Uncertainty principles compared for a three-term power-law potential in three dimensions

A particle in three dimensions has H = −∇² + V with V = 4r² − r/4 + 10/r² (ħ²/2m = 1). E₀ is its lowest energy with angular momentum ℓ = 1. Find which inequalities for the kinetic energy T bound E₀, and how well.

Bounds are rounded outwards (lower ones down, upper ones up). Gaps and percentages come from the rounded numbers as printed.

Writing ψ = rYf(r), with Y a spherical harmonic, makes f a radial function in 5 dimensions, with ∇²f = f″ + 4f′/r and weight r⁴.

The radial field r^q has divergence (q + 4)r^(q − 1), so Cauchy–Schwarz gives 4T⟨r^(2q)⟩ ≥ (q + 4)²⟨r^(q − 1)⟩². The power means ⟨r^k⟩^(1/k) grow with k.

Hardy, q = −1. T ≥ (9/4)⟨1/r²⟩, so H ≥ U = 4r² − r/4 + 49/(4r²), and
  r²(U − 41/3) = 4r⁴ − r³/4 − 41r²/3 + 49/4 = (r − 4/3)²(4r² + 125r/12 + 47/9) + (16/9)(r − 31/24)² ≥ 0
gives E₀ ≥ 41/3 > 13.6666.

Coulomb, q = 0. With s = 1/⟨1/r⟩, T ≥ 4/s². But ⟨r⟩ ≥ s points the wrong way for −r/4, so the minimum of 4s² − s/4 + 14/s², about 14.62, is not shown to be a bound.

Heisenberg, q = 1. With s = √⟨r²⟩, T ≥ 25/(4s²), while ⟨r²⟩ = s², ⟨r⟩ ≤ s and ⟨1/r²⟩ ≥ 1/s². So ⟨H⟩ ≥ F = 4s² − s/4 + 65/(4s²), and
  s²(F − 157/10) = 4s⁴ − s³/4 − 157s²/10 + 65/4 = (s − 7/5)²(4s² + 219s/20 + 78/25) + 4(s − 6363/4000)² + 51431/4000000 ≥ 0
gives E₀ ≥ 157/10 = 15.7.

Upper bound. The mean energy of any trial state is at least E₀. The state f = r² e^(−a²r²/2) has ⟨rⁿ⁺²⟩/⟨rⁿ⟩ = (n + 9)/(2a²) and ⟨r⟩ = 128/(35√π·a), and kinetic energy 23a²/14. So ⟨H⟩ = 23a²/14 + 18/a² − 32/(35√π·a) + 20a²/7, which has a minimum near a = 1.41, and a = 7/5 gives E₀ ≤ 161/50 + 450/49 − 32/(49√π) + 28/5 < 17.6353.

So 15.7000 ≤ E₀ ≤ 17.6353, a gap of 37% of the height above the bottom of the well (5.30). Numerically (uncertified) E₀ ≈ 17.63431. On the same scale the lower bounds 13.6666 and 15.7000 miss it by 75% and 36%, and the upper by 0.019%.